Three charges in a plane, antisymmetric: a lower bound from the local energy, built term by term

Particles 1, 2 and 3 move in the xy plane with masses 1, 1 and 0.5 and charges −1, −1 and 4, and their centre of mass is at rest. The distances of 1 and 2 from 3 are a and b, and from each other u. Throughout, ∇² stands for Σ∇ᵢ²/mᵢ and ∇f·∇g for Σ∇ᵢf·∇ᵢg/mᵢ, summed over the moving particles. E is the lowest level with orbital angular momentum 0 whose spatial wave function is antisymmetric in 1 and 2 and even under y → −y. In units with ħ = 1, in which the Coulomb energy of unit charges at unit distance is 1,
  H = −∇²/2 + V, with V = −4/a − 4/b + 1/u.
A large variational calculation gives E ≈ −11.5162 (computed), and the continuum for this symmetry starts at −32/3. The task is to prove a lower bound without a basis set.

Use Hylleraas's coordinates s = a + b, t = a − b and u. Let p = ab, and let c = (a² + b² − u²)/(2ab) be the cosine of the angle at 3. So V = 1/u − 4s/p, and the configurations are |t| ≤ u ≤ s. The lowest state is unique and has no nodes beyond those that its symmetry forces, so it is χ times a function of s, t and u that is even in t, where χ = st. As ∇²χ = 0, ∇²(χf) = χΔf, where Δf = ∇²f + 2∇χ·∇f/χ. Then
  |∇s|² = 6 + 4c, |∇t|² = 6 − 4c, |∇u|² = 2, ∇s·∇t = 0, ∇s·∇u = s(1 − c)/u, ∇t·∇u = t(1 + c)/u, Δs = 12/s + 3s/p + 8c/s, Δt = 12/t − 3t/p − 8c/t, Δu = 6/u.

The local energy of φ = χ exp(−S) is
  W = Hφ/φ = V + ΔS/2 − |∇S|²/2.
For any state ψ of this form, integration by parts gives ⟨ψ|H − W|ψ⟩ = ∫|∇ψ − ψ∇φ/φ|²/2 ≥ 0, so E ≥ inf W (Barta's inequality). Here S must be finite inside the region. It may have cusps, but no kink across a surface, which would add a delta function to W. W is concave in the coefficients of S, so optimizing them is a convex problem with one constraint for each configuration, and only a few constraints are active. Adding a multiple of f to S changes W at the rate Δf/2 − ∇S·∇f. It can raise the best bound by at most its coefficient times the sum of these rates, weighted by the active constraints' Lagrange multipliers. Limits are for ε → 0⁺. Where W diverges, the constraint is that its leading coefficient is not negative, and the rates are those of that coefficient. The rates use the printed coefficients. Multipliers and optimized values are only computed. The multipliers add up to 1, apart from those where W diverges, and negligible ones are left out. “Proved” means that W ≥ the bound, with its denominators cleared, was verified rigorously for all configurations by Bernstein subdivision. Proved bounds are rounded down, and the gaps and their percentages come from the bounds and E as printed.

Start with S = αs + βu, for which
  W = 6α/s + (3β + 1)/u − 3α² − β² − αβs(1 − c)/u + (3α − 8)s/(2p) + 4αc/s − 2α²c.
With β = 0 and α = 2.7, E ≥ −37 is proved, which leaves a gap of 25 to the computed E.
At the optimum, the active constraints are:
  (1) s = 2/ε, t = 1/ε, u = 1/ε (both far away, in line on the same side of 3): W → −5α² − β², multiplier 1
  (2) s = 1 + ε, t = 1, u = 1 (particle 2 at 3, in line on the same side of 3): εW → 3α − 8, multiplier 8.9

Each new term comes from a scan of simple ones, with constants sized from the variational wave function. Every candidate in turn is added, with all the coefficients roughly optimized, and one is picked by how much of the gap it closes, with a penalty for a long Δf. The other candidates shown are sampled afterwards, favouring those that gain, but leaving out any that beat it or nearly tie. Pairs of the candidates shown are tried too, though some may be skipped. A pair is kept only if it looks clearly better than those tried that include the term picked and have no tiny coefficient. The search also tries dropping a term that it added earlier, or changing any constant in it. These tries are reported only when they are adopted.

Round 1. About 100 candidates are tried for a term γf, including these:
  f = ln(2 + a) + ln(2 + b), Δf = 3/(a(2 + a)) + 2(3 + 2c)/(s(2 + a)) + 2(3 − 2c)/(t(2 + a)) − 3/(2 + a)² + 3/(b(2 + b)) + 2(3 + 2c)/(s(2 + b)) + 2(2c − 3)/(t(2 + b)) − 3/(2 + b)².
  f = u²/(10 + s), Δf = 16/(10 + s) + 4s(c − 1)/(10 + s)² − 4u²(3 + 2c)/(s(10 + s)²) − 3su²/(p(10 + s)²) + 4u²(3 + 2c)/(10 + s)³.
  f = t²/s, Δf = 36/s − 9t²/(sp) − 24c/s.
  f = ln(10 + u), Δf = 6/(u(10 + u)) − 2/(10 + u)².
With all the coefficients optimized again:
  f | rates at (1), (2) | weighted sum | best γ | bound
  ln(2 + a) + ln(2 + b) | 0, 1.5 | 13 | 5.8 | −14.5
  u²/(10 + s) | 6.8, −0.025 | 6.6 | no gain (meaning under about 1% of what is left to gain)
  t²/s | 6.8, −9 | −73 | −0.22 | −26.8
  ln(10 + u) | 0, 0 | 0 | no gain
Keep ln(2 + a) + ln(2 + b), so that S = αs + βu + γ(ln(2 + a) + ln(2 + b)).
With γ = 6, β = 0.4 and α = −0.14, E ≥ −14.6 is proved, which leaves a gap of 3.1.
At the optimum, the active constraints are:
  (1) s = 3.24, t = 2.96, u = 2.96 (in line on the same side of 3): multiplier 0.66
  (2) s = 1/ε + 0.26, t = 1/ε, u = 1/ε + 0.26 (particle 1 far away, in line on opposite sides of 3): multiplier 0.34
Constraint (2) lies on s = 1/ε + ℓ, t = 1/ε, u = 1/ε + ℓ for some ℓ, where
  W → (3α − 8)/ℓ + 3γ/(ℓ(2 + 0.5ℓ)) − (5γ² + 6γ)/(4(2 + 0.5ℓ)²) − (α + β + 0.5γ/(2 + 0.5ℓ))².

Round 2. About 100 candidates are tried for a term δf, including these:
  f = ln(1 + s − u), Δf = 4(3 + 2c)/(s(1 + s − u)) − 6/(u(1 + s − u)) + 3s/(p(1 + s − u)) − 4(2 + c)/(1 + s − u)² + 2s(1 − c)/(u(1 + s − u)²).
  f = u³/s², Δf = 6u(3 + 2c)/s² + 4u³(3 + 2c)/s⁴ − 6u³/(s²p).
  f = ln(20 + t²), Δf = 12(3 − 2c)/(20 + t²) − 6t²/(p(20 + t²)) + 8t²(2c − 3)/(20 + t²)².
  f = s², Δf = 36 + 6s²/p + 24c. It makes ε²W → −20δ² at s = 1/ε + 1, t = 0, u = 1, so δ = 0.
  f = u²/(10 + s).
  f = t⁴/s³, Δf = 40t²(3 − 2c)/s³ + 12t⁴(3 + 2c)/s⁵ − 21t⁴/(s³p).
With all the coefficients optimized again:
  f | rates at (1), (2) | weighted sum | best δ | bound
  ln(1 + s − u) | −8.4, 12 | −1.5 | −0.29 | −14.2
  u³/s² | 20, −26 | 4.4 | 0.12 | −14.2
  ln(20 + t²) | −1.8, 0 | −1.2 | −1.7 | −13.4
  u²/(10 + s) | 1.2, −15 | −4.3 | −0.43 | −13.7
  t⁴/s³ | −1.8, −14 | −5.9 | −0.047 | −14.3
Keep ln(20 + t²), so that S = αs + βu + γ(ln(2 + a) + ln(2 + b)) + δ ln(20 + t²).
With δ = −1.6, γ = 5, β = 0.4 and α = 0.2, E ≥ −13.42 is proved, which leaves a gap of 1.9.
At the optimum, the active constraints are:
  (1) s = 2.9, t = 2.4, u = 2.54 (61° apart as seen from 3): multiplier 0.77
  (2) s = 1/ε + 0.13, t = 1/ε, u = 1/ε + 0.13 (particle 1 far away, in line on opposite sides of 3): multiplier 0.2
  (3) s = 1/ε + 0.13, t = 1/ε, u = 1/ε (particle 1 far away, in line on the same side of 3): multiplier 0.03
Constraint (3) lies on s = 1/ε + ℓ, t = 1/ε, u = 1/ε for some ℓ, where
  W → (3α − 8)/ℓ + 3γ/(ℓ(2 + 0.5ℓ)) − 3γ/(2(2 + 0.5ℓ)²) − (β − 0.5γ/(2 + 0.5ℓ))² − 5(α + 0.5γ/(2 + 0.5ℓ))².

Round 3. About 100 candidates are tried for a term ηf, including these:
  f = t⁴/(1 + s)⁴, Δf = 40t²(3 − 2c)/(1 + s)⁴ − 12t⁴/(p(1 + s)⁴) − 16t⁴(3 + 2c)/(s(1 + s)⁵) − 12st⁴/(p(1 + s)⁵) + 40t⁴(3 + 2c)/(1 + s)⁶.
  f = st²/(5 + s² + t²).
  f = ln(0.5 + a) + ln(0.5 + b), Δf = 3/(a(0.5 + a)) + 2(3 + 2c)/(s(0.5 + a)) + 2(3 − 2c)/(t(0.5 + a)) − 3/(0.5 + a)² + 3/(b(0.5 + b)) + 2(3 + 2c)/(s(0.5 + b)) + 2(2c − 3)/(t(0.5 + b)) − 3/(0.5 + b)².
  f = u²/(10 + u), Δf = 16/(10 + u) − 14u/(10 + u)² + 4u²/(10 + u)³.
  f = ln(20 + s + u), Δf = 4(3 + 2c)/(s(20 + s + u)) + 6/(u(20 + s + u)) + 3s/(p(20 + s + u)) − 4(2 + c)/(20 + s + u)² + 2s(c − 1)/(u(20 + s + u)²).
  f = u²/(10 + s).
With all the coefficients optimized again:
  f | rates at (1), (2), (3) | weighted sum | best η | bound
  t⁴/(1 + s)⁴ | 2.0, 0, 0 | 1.5 | 0.65 | −12.80
  st²/(5 + s² + t²) | −1.1, −5.5, −11 | −2.3 | −0.43 | −12.96
  ln(0.5 + a) + ln(0.5 + b) | −7.0, 22, 22 | −0.33 | no gain
  u²/(10 + u) | 0.28, −3.6, 1.6 | −0.46 | −0.43 | −13.29
  ln(20 + s + u) | −0.21, 0, 0 | −0.16 | −2.4 | −13.21
  u²/(10 + s) | 0.57, −27, −5.7 | −5.1 | −0.064 | −13.18
Keep t⁴/(1 + s)⁴, so that S = αs + βu + γ(ln(2 + a) + ln(2 + b)) + δ ln(20 + t²) + ηt⁴/(1 + s)⁴.
With η = 0.6, δ = −2, γ = 5.3, β = 0.21 and α = 0.12, E ≥ −12.85 is proved, which leaves a gap of 1.3.
At the optimum, the active constraints are:
  (1) s = 20.06, t = 19.8, u = 20.06 (in line on opposite sides of 3): multiplier 0.42
  (2) s = 2.41, t = 1.68, u = 1.68 (in line on the same side of 3): multiplier 0.31
  (3) s = 1/ε + 0.25, t = 1/ε, u = 1/ε (particle 1 far away, in line on the same side of 3): W → −5α² − 40αγ/17 − β² + 8βγ/17 − 96γ²/289 + 12α + 1536γ/289 − 32, multiplier 0.27

Round 4. About 100 candidates are tried for a term ζf, including these:
  f = ln(0.5 + a) + ln(0.5 + b).
  f = u²/(3 + s²), Δf = 16/(3 + s²) + 8s²(c − 1)/(3 + s²)² − 12u²(3 + 2c)/(3 + s²)² − 6s²u²/(p(3 + s²)²) + 16s²u²(3 + 2c)/(3 + s²)³.
  f = ln(0.1 + s − u), Δf = 4(3 + 2c)/(s(0.1 + s − u)) − 6/(u(0.1 + s − u)) + 3s/(p(0.1 + s − u)) − 4(2 + c)/(0.1 + s − u)² + 2s(1 − c)/(u(0.1 + s − u)²).
  f = t²/(10 + s), Δf = 12(3 − 2c)/(10 + s) − 6t²/(p(10 + s)) − 4t²(3 + 2c)/(s(10 + s)²) − 3st²/(p(10 + s)²) + 4t²(3 + 2c)/(10 + s)³.
  f = t²/(1 + u), Δf = 12(3 − 2c)/(1 + u) − 6t²/(p(1 + u)) − 2t²(5 + 2c)/(u(1 + u)²) + 4t²/(1 + u)³.
With all the coefficients optimized again:
  f | rates at (1), (2), (3) | weighted sum | best ζ | bound
  ln(0.5 + a) + ln(0.5 + b) | 2.2, −9.2, 2.8 | −1.2 | −0.088 | −12.74
  u²/(3 + s²) | −1.1, 3.5, 0 | 0.62 | 0.30 | −12.69
  ln(0.1 + s − u) | 120, −23, −60 | 27 | 0.00075 | −12.79
  t²/(10 + s) | −1.7, 0.011, −18 | −5.6 | −0.091 | −12.51
  t²/(1 + u) | 5.6, −2.5, −22 | −4.4 | −0.081 | −12.49
Keep t²/(1 + u), so that S = αs + βu + γ(ln(2 + a) + ln(2 + b)) + δ ln(20 + t²) + ηt⁴/(1 + s)⁴ + ζt²/(1 + u).
With ζ = −0.08, η = 0.6, δ = −1.7, γ = 4.7, β = 0.22 and α = 0.325, E ≥ −12.52 is proved, which leaves a gap of 1.0.
At the optimum, the active constraints are:
  (1) s = 2.53, t = 1.74, u = 1.85 (40° apart as seen from 3): multiplier 0.58
  (2) s = 16.08, t = 15.8, u = 16.08 (in line on opposite sides of 3): multiplier 0.34
  (3) s = 200.3, t = 200, u = 200 (in line on the same side of 3): multiplier 0.08
  (4) s = ε + ε², t = ε, u = ε (both at 3, in line on the same side of 3): ε²W → 3α + 3γ/2 − 8, multiplier 0.63
  (5) s = 1.7 + ε, t = 1.7, u = 1.7 (particle 2 at 3, in line on the same side of 3): the coefficient of 1/ε in W, multiplier 0.32

Round 5. About 90 candidates are tried for a term κf, including these:
  f = a²/(0.5 + a) + b²/(0.5 + b).
  f = s². It makes ε²W → −20κ² at s = 1/ε + 1, t = 0, u = 1, so κ = 0.
  f = t²/(3 + s), Δf = 12(3 − 2c)/(3 + s) − 6t²/(p(3 + s)) − 4t²(3 + 2c)/(s(3 + s)²) − 3st²/(p(3 + s)²) + 4t²(3 + 2c)/(3 + s)³.
  f = u/(3 + s), Δf = 6/(u(3 + s)) + 2s(c − 1)/(u(3 + s)²) − 4u(3 + 2c)/(s(3 + s)²) − 3su/(p(3 + s)²) + 4u(3 + 2c)/(3 + s)³.
  f = t²/(10 + s).
  f = t⁴/s³.
With all the coefficients optimized again:
  f | rates at (1), (2), (3), (4), (5) | weighted sum | best κ | bound
  a²/(0.5 + a) + b²/(0.5 + b) | −6.0, 8.7, −2.6, 0, 0 | −0.73 | −0.064 | −12.46
  t²/(3 + s) | 1.7, −1.1, −12, 0, −2.6 | −1.2 | −0.041 | −12.47
  u/(3 + s) | 0.91, −0.50, 0.030, 0, −0.23 | 0.29 | 0.82 | −12.36
  t²/(10 + s) | 0.47, 0.15, −12, 0, −0.94 | −0.94 | −0.045 | −12.47
  t⁴/s³ | 14, −8.8, −20, −21, −21 | −16 | −0.025 | −12.26
Keep t⁴/s³, so that S = αs + βu + γ(ln(2 + a) + ln(2 + b)) + δ ln(20 + t²) + ηt⁴/(1 + s)⁴ + ζt²/(1 + u) + κt⁴/s³.
With κ = −0.024, ζ = −0.16, η = 0.65, δ = −1.3, γ = 4, β = 0.14 and α = 0.5, E ≥ −12.28 is proved, which leaves a gap of 0.76.

So far, S = 0.5s + 0.14u + 4(ln(2 + a) + ln(2 + b)) − 1.3 ln(20 + t²) + 0.65t⁴/(1 + s)⁴ − 0.16t²/(1 + u) − 0.024t⁴/s³
gives E ≥ −12.28. The gap is 3.0% of the first one, and 90% of the binding energy. Optimized, all the terms give −12.26, and leaving out one that was added earlier would give:
  without ln(2 + a) + ln(2 + b): −30.0
  without ln(20 + t²): −13.37
  without t⁴/(1 + s)⁴: −13.22
  without t²/(1 + u): −12.59

The search went further. Those steps are left out, as each gained little or was not proved, but they did lead to a better bound. The best one proved is E ≥ −12.21, which leaves a gap of 0.69, and comes from
  S = 0.663s + 0.1u + 3.6(ln(2 + a) + ln(2 + b)) − 1.25 ln(20 + t²) + 0.6t⁴/(1 + s)⁴ − 0.27t²/(1 + u) − 0.03t⁴/s³ + 0.1t²/(1 + s).